The C4–C5 spin correlation in 2-aminopyrimidine from energy bounds alone

2-Aminopyrimidine, C₄H₅N₃, is the planar ring N–C(NH₂)–N–CH–CH–CH, numbered 1 to 6 in that order, with N7 on C2. The ring atoms lie on a circle in the yz plane, with z pointing from its centre to C2 and numbers increasing from +z towards +y, and outside bonds are radial (120° angles within substituents). Its bonds, and their symmetric copies, are N1–C2 = 1.34, N3–C4 = 1.33, C4–C5 = 1.40, C2–N7 = 1.35, N–H = 1.01 and C–H = 1.09 Å. Ĥ is the Coulomb Hamiltonian of 8 π electrons (42 more are frozen) in 7 orbitals: π₁² π₂² π₃² π₄² of Hartree–Fock (RHF) in cc-pVDZ, and the 3 virtual π combinations closest to the STO-3G space. Its rounded integrals define a finite-basis problem, not the continuum one. Energies are in mEh, with totals counted from E(RHF) = −317.762 Eh. The Fock levels are π₁ −587 (29% on C2), π₂ −462 (51% on N7), π₃ −410 (32% each on N1 and N3), π₄ −316 (36% on C5), π₅ 207 (32% each on C4 and C6), π₆ 244 (39% on C2) and π₇ 449 (19% on C2). Percentages are uncertified weights of orbitals on atoms and, below, of vectors in excitations i → a of the RHF determinant (only the largest are listed).

ψ is the lowest of 260 ¹A₁ states (in C₂v), and A is the C4–C5 spin correlation, the scalar product of the π spins on the two atoms, averaged over its C₂v images. Operators are projected on these states. Atomic orbitals are the valence STO-3G functions, projected on the active orbitals and Löwdin-orthogonalized. Enclose ⟨A⟩ in ψ from the concavity of the lowest energy of Ĥ + λA, using a sharp floor under the second level and these trial states, found anew at each λ in fixed orbitals: configuration interaction truncated by excitation rank. Bounds are rounded outwards. Widths are taken from the printed bounds; other table entries, intermediate steps and diagnostics use unrounded values.

As exceptions, the worked example's bounds on ⟨A⟩, its δ, each λ* and ratios quoted in the text come from the printed numbers. The Ritz bound U is rounded up, and Temple's L down.

The RHF value is −0.16. A's spectrum lies between A₋ = −0.5 and A₊ = 0.25. With ψ as a trial state, the lowest ¹A₁ level of Ĥ + λ(A + 0.16) obeys E₀(λ) ≤ E₀(0) + λ(⟨A⟩ + 0.16). So ⟨A⟩ is enclosed by a Ritz bound U ≥ E₀(0) and Temple's L = E − σ²/(β − E) ≤ E₀(±λ), where E and σ are a trial state's mean energy and spread. β is the second level (at λ = 0, 77% π₄ → π₆) rounded down, and is proved by an untimed Cholesky factorization after lifting the lowest state. λ is in mEh.

CISDT (134 functions) has U = −63.2. At λ = 500, L = −113.00 − 112.99²/(272 + 113.00) ≈ −146.2, so ⟨A⟩ ≥ −0.16 + (−146.2 + 63.2)/500 ≈ −0.33. At λ = −500, L = −51.01 − 46.400²/(189 + 51.01) ≈ −60.0, so ⟨A⟩ ≤ −0.16 + (−63.2 + 60.0)/500 ≈ −0.16.
λ | E | σ | β | L | ⟨A⟩
−2000 | −284.2 | 212 | −152 | −625.2 | ≤ 0.13
−1000 | −79.0 | 67.1 | 51 | −113.7 | ≤ −0.10
−500 | −51.0 | 46.4 | 189 | −60.0 | ≤ −0.16
−200 | −53.6 | 54.2 | 259 | −63.0 | ≤ −0.16
−100 | −57.6 | 60.0 | 269 | −68.7 | ≤ −0.10
0 | −63.2 | 67.0 | 276 | −76.5 | –
100 | −70.4 | 75.0 | 280 | −86.4 | ≥ −0.40
200 | −78.9 | 83.7 | 282 | −98.4 | ≥ −0.34
500 | −113.0 | 113 | 272 | −146.2 | ≥ −0.33
1000 | −192.8 | 166 | 209 | −261.2 | ≥ −0.36
2000 | −407.8 | 268 | −18 | −591.7 | ≥ −0.43

Summed over excited states, the uncertified curvature −E₀″(0) is χ = 2×0.0585²/343 (77% π₄ → π₆) + 2×0.0740²/380 (24% π₄ → π₇) + 2×0.0617²/532 (33% π₁ → π₆) + 2×0.0740²/708 (38% π₂ π₃ → π₅ π₆) + … ≈ 0.000169. If the uncertainty δ = U − L(0) = 13.3 and χ stayed constant, ±λ would give a width of 2δ/λ + χλ, which is least, 0.13, at λ* = √(26.6/0.000169) ≈ 400. Of the actual 0.17, rounding aside, about 52% comes from curvature, 41% from the errors of L and the rest from the error of U. Upper bounds E cannot replace L: doing so at λ = ±50 would claim [−0.2274, −0.2198], and miss the true −0.2303.

For each trial space, trying round λ in a range set by λ*, the excitation gap and A's spread, and with the width in units of 0.0707, the distance from RHF's −0.1596 to the uncertified true −0.2303:
trial | dimension | ms each | δ | λ* | best λ tried | lower | upper | width
RHF | 1 | <0.1 | 200 | 1500 | ±500 | A₋ | A₊ | 11
CISD | 51 | 0.5 | 18 | 460 | ±500 | −0.34 | −0.15 | 2.7
CISDT | 134 | 1 | 13 | 400 | ±500 | −0.33 | −0.16 | 2.4
CISDTQ | 222 | 3 | 0.30 | 60 | ±50 | −0.242 | −0.220 | 0.31
CISDTQ5 | 253 | 4 | 0.20 | 49 | ±50 | −0.240 | −0.222 | 0.25

From CISDT to CISDTQ5, δ shrinks 65-fold and the width 9.4-fold. The RHF value, −0.1596, is first excluded by CISDT, and CISDTQ5 proves that correlation in this space lowers ⟨A⟩ by 0.062 to 0.081. ⟨A⟩ is negative, as CISD is the first to prove.